Two equal rooms joined by three doors

The hard box 0 < x < 20, 0 < y < 10 has a thin hard wall at x = 10, open for 0 < y < 1, 3 < y < 5 and 7 < y < 9. Bound the lowest levels of the continuum −∇².

Bounds, including those on the lowest level's shift, are rounded outwards (lower ones down, upper ones up). Gaps and the shift come from the printed numbers.

Without the wall, the first levels are π²/80 = 0.1234 and π²/50 = 0.1973921. With the doors shut, the first is π²/50 = 0.1973921. At energy E, the mode sin qy with q = mπ/10 has κ = √(q² − E), and with unit value at the wall and zero at both ends, its slope drops there by D = 2κ coth 10κ.

Weinstein's method lowers the levels by relaxing ψ = 0 on the wall to the single condition ∫gψ dy = 0. Take g = 2 on (1, 1.25), 3 on (1.25, 2.75), 11 on (2.75, 3), 12 on (5, 5.25), 5 on (5.25, 6.75), 8 on (6.75, 7), 5 on (9, 9.25) and 1 on (9.25, 10), so that G = ∫g sin qy dy = [2 cos(q) + cos(5q/4) + 8 cos(11q/4) − 11 cos(3q) + 12 cos(5q) − 7 cos(21q/4) + 3 cos(27q/4) − 8 cos(7q) + 5 cos(9q) − 4 cos(37q/4) − cos(10q)]/q. At E = 0.188:

m | κ | D | G | G²/D ≤
1 | 0.2988377i | −3.8703 | 17.1064 | −75.60
2 | 0.45474 | 0.9097 | −0.035 | 0.01
3 | 0.8368 | 1.674 | 0.053 | 0.01
4 | 1.1795 | 2.359 | 8.080 | 27.68
5 | 1.510 | 3.020 | 0.393 | 0.06
6 | 1.8344 | 3.669 | −10.099 | 27.80
7 | 2.156 | 4.312 | 0.385 | 0.04
8 | 2.4756 | 4.951 | −0.166 | 0.01
9 | 2.794 | 5.588 | 3.782 | 2.56
10 | 3.1115 | 6.223 | −0.543 | 0.05

The later terms add at most 14.52, for a total of at most −2.86. A negative total means that the constraint removes the one level below E, so λ₁ ≥ 0.188. From above, let ψ solve −∇²ψ = Eψ in each room. Across the doors it is piecewise linear, with 0 at the ends and 1 at 0.5, 5 at 3.5, 6 at 4, 6 at 4.5, 4 at 7.5, 4 at 8 and 3 at 8.5. Its transform is F = [4 sin(q/2) − 2 sin(q) − 10 sin(3q) + 8 sin(7q/2) + 2 sin(4q) + 12 sin(9q/2) − 12 sin(5q) − 8 sin(7q) + 8 sin(15q/2) + 2 sin(8q) + 4 sin(17q/2) − 6 sin(9q)]/q². At E = 0.191:

m | κ | D | F | F²D ≤
1 | 0.3038157i | −5.8535 | 11.3693 | −756.6
2 | 0.45142 | 0.9031 | −0.246 | 0.1
3 | 0.8350 | 1.670 | 0.194 | 0.1
4 | 1.178 | 2.356 | −9.000 | 190.9
5 | 1.509 | 3.018 | 0.336 | 0.4
6 | 1.8336 | 3.6672 | 8.5104 | 265.7
7 | 2.1553 | 4.311 | −0.212 | 0.2
8 | 2.475 | 4.950 | 0.098 | 0.1
9 | 2.7935 | 5.587 | −3.480 | 67.7
10 | 3.111 | 6.222 | 0.405 | 1.1

The later terms add at most 135.4, for a total of at most −94.9. This has the sign of ∫|∇ψ|² − Eψ², so λ₁ ≤ 0.191. With several functions of each kind the sums become matrices, whose negative eigenvalues count the levels. The first row below starts afresh, with a constant g on each piece of wall and a single hat function in each door, and later rows subdivide these, most finely near the wall's tips. Levels that the first row already fixes to within 0.05% are left out.

functions g, ψ | λ₁ | λ₃ | λ₄ | λ₁'s gap/shift | time
3, 3 | 0.1860 to 0.1915 | 0.445 to 0.469 | 0.476 to 0.487 | 65% | 0.2 s
15, 12 | 0.1884 to 0.1895 | 0.4566 to 0.4609 | 0.4832 to 0.4846 | 13% | 0.2 s
26, 23 | 0.18880 to 0.18908 | 0.4581 to 0.4593 | 0.4837 to 0.4842 | 3.3% | 0.3 s
53, 50 | 0.188923 to 0.188949 | 0.4585 to 0.4587 | 0.4839 to 0.4840 | 0.31% | 0.6 s

The shift of λ₁ from the shut room is 0.008443 to 0.008470, and the table divides by the first. This shift is also the splitting from the lowest odd state, since that ignores the doors.